Delsarte–Yudin and Cohn–Woo three-point bounds for 20 particles on the sphere S⁴ with the Gaussian core exp(−2r²)

N = 20 classical particles lie on the unit sphere in ℝ⁵, and r is the chord between two. The energy E sums exp(−2r²) over all 190 pairs, and E₀ is its minimum.

Bounds are rounded outwards (lower ones down, upper ones up). The percentages that pairs and triples leave or close come from the printed bounds, and shares of the slack are rounded so that they add up.

With t = x·y = 1 − r²/2, a pair has f(t) = exp(4t − 4). The zonal polynomials of S⁴ are P₁ = t, P₂ = (5t² − 1)/4, P₃ = (7t³ − 3t)/4, P₄ = (21t⁴ − 14t² + 1)/8, … By the addition theorem, each structure factor S_k = 1 + (1/10) Σ_pairs P_k(t) is a sum of squares. For h = Σ c_k P_k,
E = 200 c₀ − 10 h(1) + Σ_pairs (f − h) + 10 Σ_(k≥1) c_k S_k,
so E₀ ≥ 200 c₀ − 10 h(1) if h ≤ f and c₁, c₂, … ≥ 0.

Where should h touch f? The uniform moments are ⟨t^j⟩ = 0, 1/5, 0, 3/35, … If S₁ to S_m vanished, a particle's 19 partners would have Σ t^j = 20⟨t^j⟩ − 1 = −1, 3, −1, 5/7, … up to j = m. Rule m, the Gauss or Radau quadrature for these sums, puts w partners at each root t of a polynomial. As f's derivatives are nonnegative, its Hermite interpolant there is an h ≤ f. Each has c_k ≥ 0, and proves E₀ ≥ 10 Σ w f. The last column is the rule's own 1 + Σ w P_(m+1)(t), which no real configuration can make negative. All entries are calculated from the unrounded t and w.
m | polynomial | t (w) | f(t) | lower bound | S_(m+1)
1 | 19t + 1 | −1/19 (19) | 0.01484 | 2.81 | −3.7
2 | (t + 1)(9t − 1) | −1 (2.8), 1/9 (16.2) | 0.0003355, 0.02857 | 4.63 | −3.1
3 | 7t² + 2t − 1 | −0.547 (7.38), 0.261 (11.62) | 0.002055, 0.05207 | 6.202 | 0
The rule for m = 4 is the same. Rule 3 has S₅ = 2.7, S₆ = 1.7, S₇ = −0.24, S₈ = 0.83, S₉ = 1.3. Imposing S_k ≥ 0 up to k = 16 gives 6.2386.

For an explicit h of degree 3, round the nodes to −0.55, −0.55, 0.25, 0.25 (doubled where h is tangent). Calculated unrounded and shown to 5 decimals, f's divided differences are
order 0: 0.00203, 0.00203, 0.04979, 0.04979
order 1: 0.00812, 0.0597, 0.19915
order 2: 0.06447, 0.17431
order 3: 0.1373
h = 0.00203 + 0.00812(t + 0.55) + 0.06447(t + 0.55)² + 0.1373(t + 0.55)²(t − 0.25)
= 0.01561 + 0.08282t + 0.18118t² + 0.1373t³
= 0.05185 + 0.14166 P₁ + 0.14494 P₂ + 0.07846 P₃.
Here f − h = (t + 0.55)²(t − 0.25)² f⁽⁴⁾(ξ)/24 ≥ 0, h(1) = 0.41691 and E₀ ≥ 6.20.

Could real particles follow rule 3? Call its shells A, B. The polynomials ℓ_a = Σ ℓ_ak P_k that are 1 on shell a and 0 on the others are 0.3232 − 1.2374 P₁, 0.6768 + 1.2374 P₁. Sums of their products would be uniform averages, so a pair in shell c, at t, would carry 20 Σ ℓ_ak ℓ_bk P_k(t)/n_k − ℓ_a(1)δ_bc − ℓ_b(1)δ_ac triangles with the other sides a and b, where n_k = 1, 5 counts harmonics. The table uses the unrounded t and ℓ.
ab on c | Gram determinant | count
AA on A | −0.225 | 0.568
AB on A | 0.49 | 5.811
BB on A | 0.49 | 5.811
AA on B | 0.49 | 3.689
AB on B | 0.49 | 3.689
BB on B | 0.831 | 6.932
The count is positive, although a negative determinant forbids the triangle, for AA on A. About one particle, each of its B partners would see others at azimuthal cosines −0.66 (×3.689), 0.207 (×6.932), so (from the unrounded values) their structure factors on S³ would start 0, 0, 0, 0.83, 2.88, 0.66, −0.18, first negative at k = 7.

For three distinct particles x, y, z let u = x·y, v = x·z, p = y·z − uv and q = (1 − u²)(1 − v²). The zonal polynomials of the azimuths about x become Q₀ = 1, Q₁ = p, Q₂ = (4p² − q)/3, Q₃ = 2p³ − pq, Q₄ = (16p⁴ − 12p²q + q²)/5, Q₅ = (16p⁵ − 16p³q + 3pq²)/3, … Averaged over triples, M_k[i, j] = 18⟨u^i v^j Q_k⟩ + ⟨u^(i+j) (1 − u²)^k⟩ is positive semidefinite, by the same addition theorem, and the Gram determinant requires q ≥ p². A semidefinite program adds this up to total degree D, and interval arithmetic verifies its bound.
D | moments | nearest shells t (w) with w > 0.06, uncertified | lower bound | seconds
6 | 22 | −0.61 (4.3), −0.42 (3.3), 0.27 (11.3) | no gain | 0.2
8 | 40 | −0.61 (4.3), −0.42 (3.3), 0.27 (11.3) | no gain | 0.3
10 | 66 | −0.69 (1.3), −0.5 (6.2), 0.05 (0.7), 0.27 (10.8) | 6.2608 | 0.3
12 | 101 | −0.67 (1.5), −0.52 (5.4), −0.26 (0.8), 0.12 (0.7), 0.28 (10.6) | 6.2680 | 0.7
14 | 146 | −0.55 (6.9), −0.21 (1), 0.27 (11.1) | 6.2708 | 2.3
16 | 203 | −0.55 (7), −0.19 (0.9), 0.27 (11.1) | 6.2726 | 7.6
At D = 14 and 16 the partners aren't all resolved into sharp shells. Each t is a group's mean, and the rms spread about the means is 0.05 and 0.05.

The best of 1000 numerical descents has, numerically, 2 kinds of site (10 + 10). Its pairs lie at t = −2/3 (×15), −0.563 (×20), −0.467 (×40), 0.165 (×5), 1/6 (×30), 0.272 (×20), 0.312 (×60), where f = 0.001273, 0.001925, 0.002825, 0.03539, 0.03567, 0.05438, 0.06368 (at the unrounded t). Its verified energy gives 6.2726 ≤ E₀ ≤ 6.3264. Pairs alone leave 1.4% of the upper bound. Triples close 0% of that at D = 6, 0% at D = 8, 25.3% at D = 10, 33.5% at D = 12, 36.7% at D = 14 and 38.7% at D = 16, leaving 0.85%.

At D = 10 the gain over pairs (uncertified) falls to 6% without q ≥ p², 82% without M₀, 16% without M₁ and 7% without M₂. It stays above 95% without any one of M₃, M₄ and M₅. At D = 16, S₁ to S₇ are 0, 0, 0.0075, 0.14, 2.5, 1.6, 0.088 in the relaxed optimum (where 0 means under 10⁻⁴) and 0, 0.0024, 0.049, 0.11, 2.5, 1.6, 0.048 in the trial. On the trial, the certificate's slack comes from penalized triangles (41%), M₂ (34%), M₁ (9%), M₄ (7%) and smaller terms (9%).